Elementary eigenfunctions of FH⁹⁺ at E = −2

An electron in ℝ³ has H = −½Δ − 9/r_A − 1/r_B in atomic units, with A and B fixed R apart. In ξ = (r_A+r_B)/R and η = (r_B−r_A)/R, some eigenfunctions are an exponential times a polynomial. At which distances does that happen for axial angular momentum 1 and energy −2? Which levels are these, and what bounds follow at other R?

Bounds are rounded outwards (lower ones down, upper ones up). Slacks come from the printed bounds.

Put p = R and ψ = (x+iy)f(ξ)g(η), with AB along z. Then 2r_Ar_B(H + 2) acts on fg as X + Y, where
X = −(ξ²−1)∂² − 4ξ∂ + p²(ξ²−1) − 10pξ and Y = −(1−η²)∂² + 4η∂ + p²(1−η²) − 8pη,
the last coefficients being R times the charges' sum 10 and difference 8. A solution needs Xf = αf and Yg = −αg. With s = ξ − 1, X acts as follows on the powers of s that multiply e^(−ps):
1 → −6p − 6ps,
s → −4 + (−2p − 4)s − 4ps²,
s² → −12s + (2p − 10)s² − 2ps³,
s³ → −24s² + (6p − 18)s³.
So it keeps polynomials of degree 3. In w = −η − 1, −Y has the same form, and keeps those of degree 2:
1 → −4p − 4pw,
w → −4 − 4w − 2pw²,
w² → −12w + (4p − 10)w².

The leading minors of α minus the first tridiagonal matrix are
α + 6p,
α² + 8pα + 4α + 12p²,
α³ + 6pα² + 14α² − 4p²α + 24pα + 40α − 24p³ − 168p²,
α⁴ + 32α³ − 40p²α² + 292α² − 768p²α + 720α + 144p⁴ − 3024p².
The leading minors of α minus the second tridiagonal matrix are
α + 4p,
α² + 4pα + 4α,
α³ + 14α² − 16p²α + 40α − 96p².
Eliminating α, the two determinants share a root, for p ≠ 0, exactly when 25p⁶ − 81p⁴ − 153p² + 81 = 0. That has 2 positive roots. The zeros of f on ξ > 1 and of g on |η| < 1 then say which level it is, by Sturm's theorem, and it is named after its united-atom limit.

p ≈ 0.6638, R₀ in [0.66378, 0.66379], α ≈ −4.44: f ≈ (ξ+0.43)(ξ−3.36)(ξ−7.29)e^(−pξ) has 2 nodes and g ≈ (η+4.56)(η−0.37)e^(pη) has one node, so this is 5dπ.
p ≈ 2.110, R₀ in [2.1098, 2.1099], α ≈ −14.06: f ≈ (ξ+0.80)(ξ+0.28)(ξ−2.01)e^(−pξ) has one node and g ≈ (η−0.19)(η−0.77)e^(pη) has 2 nodes, so this is 5fπ.

By the virial theorem the product RE falls along a level as R grows. So (−2)R₀/R is a lower bound at every R < R₀, and an upper bound at every R > R₀. Here it is beside enclosures from long Laguerre and Legendre series with proved tails, the slack being its distance from their nearer end:
level | R | bound | enclosure | slack/(−E)
5dπ | 0.6 | E ≥ −2.213 | [−2.003, −2.002] | 10%
5dπ | 0.7 | E ≤ −1.896 | [−1.999, −1.998] | 5.1%
5fπ | 2 | E ≥ −2.110 | [−2.008, −2.007] | 5.1%
5fπ | 2.2 | E ≤ −1.918 | [−1.994, −1.993] | 3.8%